A one-dimensional mixture of four Bose gases and one Fermi gas with contact repulsion

Spinless particles fill an infinite line, with ħ = 1, total density 1 and pair potentials λc δ(x − x′). We bound the ground-state energy per particle, E, at λ = 0.02, 0.1, 1 and 2.

Species | Density | Mass | c with A | c with B | c with C | c with D | c with E
A (boson) | 0.3 | 1 | 5 | 5 | 0 | 2 | 0
B (boson) | 0.2 | 1 | 5 | 5 | 2 | 0 | 0
C (boson) | 0.3 | 1 | 0 | 2 | 5 | 1 | 3
D (boson) | 0.1 | 1 | 2 | 0 | 1 | 3 | 2
E (fermion) | 0.1 | 1 | 0 | 0 | 3 | 2 | –

Bounds on E and e(γ) are rounded outwards (lower ones down, upper ones up). Gaps come from the printed numbers.

A Lieb–Liniger gas of density n, inverse mass μ and coupling g has the energy density μn³e(γ)/2, with γ = g/(μn). Here e rises from γ at weak coupling to π²/3, and is enclosed from its integral equation, at the unrounded γ. The lowest state of any symmetry is bosonic, so this is a lower bound for any set of species that share μ and g. Split H into such pieces, where the μ's of those that hold a species add to at most its 1/mass, and the g's of those that hold a pair to at most its λc. The pieces' energies add to a lower bound. Like fermions never meet, so their coupling counts as ∞.

λ | Piece | n | μ | g | γ | e(γ) ≥ | Energy
0.02 | CDE | 0.5 | 0.14 | 0.02 | 0.286 | 0.22615 | 0.001979
0.02 | AB | 0.5 | 0.5 | 0.06 | 0.240 | 0.19381 | 0.006057
0.02 | AD | 0.4 | 0.499 | 0.04 | 0.200 | 0.16491 | 0.002633
0.02 | BC | 0.5 | 0.499 | 0.04 | 0.160 | 0.13473 | 0.004202
0.02 | CE | 0.4 | 0.22 | 0.04 | 0.455 | 0.33774 | 0.002378
0.02 | E | 0.1 | 0.64 | ∞ | ∞ | 3.2898 | 0.001053
So E ≥ 0.01830. Unused coupling: AB 0.04, DE 0.02.
0.1 | CDE | 0.5 | 0.24 | 0.1 | 0.833 | 0.5547 | 0.00832
0.1 | AB | 0.5 | 0.59 | 0.3 | 1.02 | 0.6474 | 0.02387
0.1 | AD | 0.4 | 0.41 | 0.2 | 1.22 | 0.7421 | 0.00974
0.1 | BC | 0.5 | 0.41 | 0.2 | 0.976 | 0.6271 | 0.01607
0.1 | CE | 0.4 | 0.348 | 0.2 | 1.44 | 0.8362 | 0.00931
0.1 | E | 0.1 | 0.412 | ∞ | ∞ | 3.289 | 0.00068
So E ≥ 0.0679. Unused coupling: AB 0.2, DE 0.1.
1 | CDE | 0.5 | 0.35 | 1 | 5.71 | 1.878 | 0.0411
1 | AB | 0.5 | 0.68 | 3.3 | 9.71 | 2.289 | 0.0973
1 | AD | 0.4 | 0.32 | 1.68 | 13.1 | 2.491 | 0.0255
1 | BC | 0.5 | 0.32 | 1.68 | 10.5 | 2.344 | 0.0469
1 | CE | 0.4 | 0.324 | 2 | 15.4 | 2.588 | 0.0268
1 | DE | 0.2 | 0.324 | 0.318 | 4.91 | 1.753 | 0.0023
1 | C | 0.3 | 0.006 | 0.32 | 178 | 3.217 | 0.0003
1 | D | 0.1 | 0.006 | 0.002 | 3.33 | 1.435 | 4×10⁻⁶
1 | E | 0.1 | 0.002 | ∞ | ∞ | 3.289 | 3×10⁻⁶
So E ≥ 0.240. Unused coupling: AA 0.02, AB 1.7, AD 0.32, BB 0.02, BC 0.32, DE 0.682.
2 | CDE | 0.5 | 0.47 | 2 | 8.51 | 2.193 | 0.0644
2 | AB | 0.5 | 0.73 | 7.1 | 19.5 | 2.710 | 0.1236
2 | AD | 0.4 | 0.266 | 2.9 | 27.3 | 2.857 | 0.0243
2 | BC | 0.5 | 0.266 | 2.9 | 21.8 | 2.764 | 0.0460
2 | CE | 0.4 | 0.264 | 4 | 37.9 | 2.969 | 0.0251
2 | DE | 0.2 | 0.264 | 1.08 | 20.5 | 2.734 | 0.0029
2 | E | 0.1 | 0.002 | ∞ | ∞ | 3.289 | 3×10⁻⁶
So E ≥ 0.286. Unused coupling: AB 2.9, AD 1.1, BC 1.1, CC 1.1, DD 0.02, DE 0.92.

From above, a group of species shares one Lieb–Liniger wavefunction, with μ averaged over its particles and g over its pairs. Groups that overlap are independent, and add the mean field λc n n′ for each two of their species. Separate domains divide the line; n is then the density inside one, and its energy is weighted by its share.

λ | Group | Domain (share) | n | μ | g | γ | e(γ) ≤ | Energy
0.02 | AB | 1 (1) | 0.5 | 1 | 0.1 | 0.200 | 0.1647 | 0.010294
0.02 | C | 1 (1) | 0.3 | 1 | 0.1 | 0.333 | 0.2589 | 0.003495
0.02 | D | 1 (1) | 0.1 | 1 | 0.06 | 0.600 | 0.4259 | 0.000213
0.02 | E | 1 (1) | 0.1 | 1 | ∞ | ∞ | 3.290 | 0.001645
Mean field adds 0.006400, so E ≤ 0.02205.
0.1 | A | 1 (0.58) | 15/29 | 1 | 0.5 | 0.967 | 0.6228 | 0.02499
0.1 | C | 1 (0.58) | 15/29 | 1 | 0.5 | 0.967 | 0.6228 | 0.02499
0.1 | B | 2 (0.42) | 10/21 | 1 | 0.5 | 1.05 | 0.6635 | 0.01505
0.1 | D | 2 (0.42) | 5/21 | 1 | 0.3 | 1.26 | 0.7604 | 0.00216
0.1 | E | 2 (0.42) | 5/21 | 1 | ∞ | ∞ | 3.290 | 0.00933
Mean field adds 0.00476, so E ≤ 0.0813.
1 | A | 1 (0.61) | 30/61 | 1 | 5 | 10.2 | 2.323 | 0.0843
1 | C | 1 (0.61) | 30/61 | 1 | 5 | 10.2 | 2.323 | 0.0843
1 | B | 2 (0.39) | 20/39 | 1 | 5 | 9.75 | 2.293 | 0.0603
1 | D | 2 (0.39) | 10/39 | 1 | 3 | 11.7 | 2.419 | 0.0080
1 | E | 2 (0.39) | 10/39 | 1 | ∞ | ∞ | 3.290 | 0.0108
Mean field adds 0.0513, so E ≤ 0.299.
2 | A | 1 (0.59) | 30/59 | 1 | 10 | 19.7 | 2.717 | 0.1054
2 | C | 1 (0.59) | 30/59 | 1 | 10 | 19.7 | 2.717 | 0.1054
2 | B | 2 (0.41) | 20/41 | 1 | 10 | 20.5 | 2.737 | 0.0651
2 | DE | 2 (0.41) | 20/41 | 1 | ∞ | ∞ | 3.290 | 0.0783
So E ≤ 0.355.

Method | λ = 0.02 | λ = 0.1 | λ = 1 | λ = 2
E ≥, pieces of one species (0.05 s per λ) | 0.01030 | 0.0322 | 0.085 | 0.094
E ≥, pieces of up to two species (0.1 s) | 0.01790 | 0.0654 | 0.226 | 0.265
E ≥, pieces of up to three species (0.1 s) | 0.01830 | 0.0679 | 0.240 | 0.286
E ≥, pieces of up to four species (0.1 s) | 0.01830 | 0.0679 | 0.240 | 0.286
E ≥, pieces of up to five species (0.1 s) | 0.01830 | 0.0679 | 0.240 | 0.286
E ≤, all independent | 0.02272 | 0.0943 | 0.706 | 1.335
E ≤, one group | 1.64494 | 1.6450 | 1.645 | 1.645
E ≤, all apart | 0.06626 | 0.2196 | 0.912 | 1.173
E ≤, best grouping | 0.02205 | 0.0813 | 0.299 | 0.355
best gap/upper bound | 17% | 16% | 20% | 19%